A dilute two-dimensional Bose gas with two repulsive steps

Spinless bosons fill the plane, with ħ = mass = 1 and a pair potential v(r) that is 4 up to r = 0.3, 1 up to r = 1 and 0 beyond. We bound the ground-state energy per particle, e, in the thermodynamic limit, at the densities n = 0.0002, n = 2×10⁻⁷, n = 5×10⁻¹⁸ and n = 10⁻³⁸.

Bounds on e are rounded outwards (lower ones down, upper ones up), and the gaps between them come from the printed numbers. Each k² is rounded down.

Solve ∇²f = vf outwards, with I₀(κr) and K₀(κr), κ = √v: κ = 2 gives f′/f = 0.5745 at r = 0.3 and κ = 1 gives f′/f = 0.5199 at r = 1. Matching ln(r/a) gives the scattering length a = exp(−1/0.5199) = 0.1461. Energies marked * are in units of the dilute limit, 2πn/|ln na²|.

Dyson's lemma. If −∇²f + vf = k²f has f > 0 and f′ ≥ 0 up to R, then integrating along rays in the other particles' Voronoi cells gives H ≥ k²X/2, where X counts the particles with a neighbour within R. The others form a packing, so their share is at most 2/(√3 nR²) (Thue), and e ≥ k²(1 − share)/2.

From above, take such an f with f′(b) just above 0, scaled to 1 from b on. Its product over pairs has e = (n/2)∫g(v − ½∇²ln f) (Jackson–Feenberg). The bracket is nonnegative, and as f ≤ 1 the pair distribution obeys g ≤ f²/(1 − h)², with h = n∫(1 − f²). So e ≤ e₂/(1 − h)², where e₂ = (n/2)∫(f′² + vf²).

Quantity | n = 0.0002 | n = 2×10⁻⁷ | n = 5×10⁻¹⁸ | n = 10⁻³⁸
na² | 4.27×10⁻⁶ | 4.27×10⁻⁹ | 1.07×10⁻¹⁹ | 2.13×10⁻⁴⁰
R | 110 | 3400 | 6.7×10⁸ | 1.5×10¹⁹
k² | 0.000028 | 1.85×10⁻⁸ | 2.07×10⁻¹⁹ | 1.96×10⁻⁴⁰
packed share | 0.477 | 0.499 | 0.5145 | 0.513
e* ≥ | 0.0720 | 0.0710 | 0.0698 | 0.0693
b | 30 | 1000 | 2×10⁸ | 4×10¹⁸
h | 0.0550 | 0.0366 | 0.01512 | 0.00565
e₂* | 1.2113 | 1.1204 | 1.05035 | 1.02613
e* ≤ | 1.3565 | 1.2072 | 1.0829 | 1.0379

Cells (Lieb–Yngvason). In Neumann cells of side ℓ, keep a share η of the kinetic energy, with gap Δ = ηπ²/(2ℓ²), and turn the rest into UX, with U = (1 − η)k²/2. In the constant state |0⟩ of p particles, let q be the chance that a pair is within R, and q₀ ≤ 1 its value without walls. Then ⟨X⟩ ≥ x = p(q/q₀)(1 − (1 − q₀)^(p−1)), and counting pairs gives ⟨X²⟩/⟨X⟩ ≤ w = min(p, p(p − 1)q[2 + (p − 2)(4q₀ + (p − 3)q)]/x). Since X ≥ X|0⟩⟨0|X/⟨X⟩, the cell's energy Eₚ is at least the smaller root of E² − (Δ + Uw)E + ΔUx, and E₁ = 0. If Eₚ ≥ μp − c up to a p at which Eₚ ≥ μp, superadditivity extends that to all p, and e ≥ μ − c/(nℓ²). The tables show a few p, and their x, w and Eₚ* use unrounded inputs.

n = 0.0002: ℓ = 99, R = 32, k² = 0.000418 and η = 0.61 give Δ* = 3.02, U* = 0.802 and q = 0.2436. Take μ* = 0.2470.
p | 2 | 3 | 5
x | 0.4873 | 1.222 | 2.956
w | 2.000 | 3.000 | 5.000
Eₚ* | 0.2712 | 0.6153 | 1.236
Eₚ* − μ*p | −0.2228 | −0.1257 | 0.001
The worst of all p ≤ 5 is p = 1, so e* ≥ 0.2470 − 0.247/1.9602, which certifies 0.120.

n = 2×10⁻⁷: ℓ = 3100, R = 970, k² = 2.63×10⁻⁷ and η = 0.54 give Δ* = 4.25, U* = 0.928 and q = 0.2307. Take μ* = 0.3129.
p | 2 | 4 | 6
x | 0.4614 | 2.004 | 3.784
w | 2.000 | 4.000 | 6.000
Eₚ* | 0.3142 | 1.163 | 1.880
Eₚ* − μ*p | −0.3116 | −0.0886 | 0.0026
The worst of all p ≤ 6 is p = 1, so e* ≥ 0.3129 − 0.3129/1.922, which certifies 0.150.

n = 5×10⁻¹⁸: ℓ = 6.3×10⁸, R = 2.1×10⁸, k² = 2.22×10⁻¹⁸ and η = 0.34 give Δ* = 5.88, U* = 1.02 and q = 0.2565. Take μ* = 0.4060.
p | 2 | 4 | 6
x | 0.5129 | 2.128 | 3.893
w | 2.000 | 4.000 | 6.000
Eₚ* | 0.4092 | 1.509 | 2.441
Eₚ* − μ*p | −0.4028 | −0.115 | 0.005
The worst of all p ≤ 6 is p = 1, so e* ≥ 0.4060 − 0.406/1.9845, which certifies 0.201.

n = 10⁻³⁸: ℓ = 1.4×10¹⁹, R = 4.9×10¹⁸, k² = 1.88×10⁻³⁹ and η = 0.21 give Δ* = 7.69, U* = 1.08 and q = 0.2780. Take μ* = 0.4856.
p | 2 | 4 | 6
x | 0.5560 | 2.217 | 3.953
w | 2.000 | 4.000 | 6.000
Eₚ* | 0.4934 | 1.803 | 2.916
Eₚ* − μ*p | −0.4778 | −0.1394 | 0.0024
The worst of all p ≤ 6 is p = 1, so e* ≥ 0.4856 − 0.4856/1.96, which certifies 0.237.

Result | n = 0.0002 | n = 2×10⁻⁷ | n = 5×10⁻¹⁸ | n = 10⁻³⁸
e* ≥, cells reoptimized for Temple's Ux(Δ − Uw)/(Δ − Ux) | 0.0849 | 0.112 | 0.172 | 0.222
best gap/upper bound | 91% | 88% | 81% | 77%